Sums of squares for a spin-½ chain of period two with XZX, ZZZ, ZZ and Z terms

Each cell n ∈ ℤ has two spins ½, with Pauli matrices (Xₙ, Yₙ, Zₙ) and (X′ₙ, Y′ₙ, Z′ₙ), and

H = Σₙ [−X′ₙZₙ₊₁X′ₙ₊₁ + 0.5 Z′ₙZₙ₊₁Z′ₙ₊₁ − 0.25 ZₙZ′ₙ − 0.5 Z′ₙ].

Bound the ground-state energy per cell, e, by writing H as a constant plus squares.

Bounds are rounded outwards (lower ones down, upper ones up). Gaps come from the printed numbers, unless stated otherwise.

Term by term, e ≥ −2.25. Anticommuting terms do better: (−X′₁Z₂X′₂ + 0.5Z′₂Z₃Z′₃)² = 1.25, which leaves −0.5Z′₁ and −0.25Z₁Z′₁, so e ≥ −0.5 − 0.25 − √1.25 ≥ −1.869.

A square A†A has a nonnegative mean, and a Pauli string's lies in [−1, 1]. Write ≃ for equality once summed over translates.
A = 4 − 2Z′₁ − Z₂Z′₂ − 4X′₁Z₂X′₂ has A†A = 37 − 16Z′₁ − 8Z₂Z′₂ − 32X′₁Z₂X′₂ + 4Z′₁Z₂Z′₂ ≃ 37 − 16Z′₁ − 8Z₁Z′₁ − 32X′₁Z₂X′₂ + 4Z′₁Z₂Z′₂.
The summand of H is then ≃ 0.03125 A†A − 1.15625 + 0.375 Z′₁Z₂Z′₂, so e ≥ −1.15625 − 0.375 = −1.53125.

Matrix-product states of bond dimension χ give e ≤ −1.137 (χ = 2) and −1.138 (χ = 4 to 32). The best product state found has −1.0938, which puts the correlation energy at about 0.0442. Gaps to −1.138 below are fractions of that.

A semidefinite program finds the best squares built from all strings, of limited length, in a window of sites (ordered 1, 1′, 2, …), with leftover terms of H bounded by their size:

most factors | most sites spanned | window | strings | e ≥ | gap | time
1 | 1 | 4 | 13 | −2.25 | 25× | 0.02 s
1 | 1 | 12 | 37 | −2.25 | 25× | 0.03 s
2 | 2 | 4 | 40 | −1.594 | 10× | 0.02 s
2 | 2 | 10 | 112 | −1.580 | 10× | 0.04 s
2 | 3 | 6 | 100 | −1.242 | 235% | 0.05 s
3 | 3 | 4 | 112 | −1.531 | 889% | 0.04 s
3 | 3 | 6 | 208 | −1.219 | 183% | 0.09 s
2 | 3 | 10 | 184 | −1.235 | 219% | 0.1 s
3 | 3 | 8 | 304 | −1.177 | 88% | 0.2 s
3 | 3 | 12 | 496 | −1.168 | 68% | 0.7 s
3 | 4 | 6 | 397 | −1.219 | 183% | 0.2 s
4 | 4 | 6 | 640 | −1.219 | 183% | 0.8 s
4 | 4 | 8 | 1024 | −1.177 | 88% | 2 s

So −1.168 ≤ e ≤ −1.138. The lower bound comes from the row (3, 3, 12), by a separate certificate that is not printed. The row (3, 3, 8) falls from −1.177 to −1.179 when the squares may not use X′ₙZₙ₊₁X′ₙ₊₁ anywhere, −1.178 without Z′ₙZₙ₊₁Z′ₙ₊₁, −1.178 without the identity and −1.178 without Y′ₙ. Dropping X′ₙ, X′ₙZₙ₊₁, Z′ₙ or Z′ₙZₙ₊₁X′ₙ₊₁ alone widens its unrounded gap by under 2%. Other strings, which it uses no more than these, were not tested.

uncertified mean | best row's optimum | trial state
X′ₙZₙ₊₁X′ₙ₊₁ | 0.865 | 0.902
Z′ₙZₙ₊₁Z′ₙ₊₁ | −0.341 | −0.168
ZₙZ′ₙ | 0.036 | 0.203
Z′ₙ | 0.247 | 0.203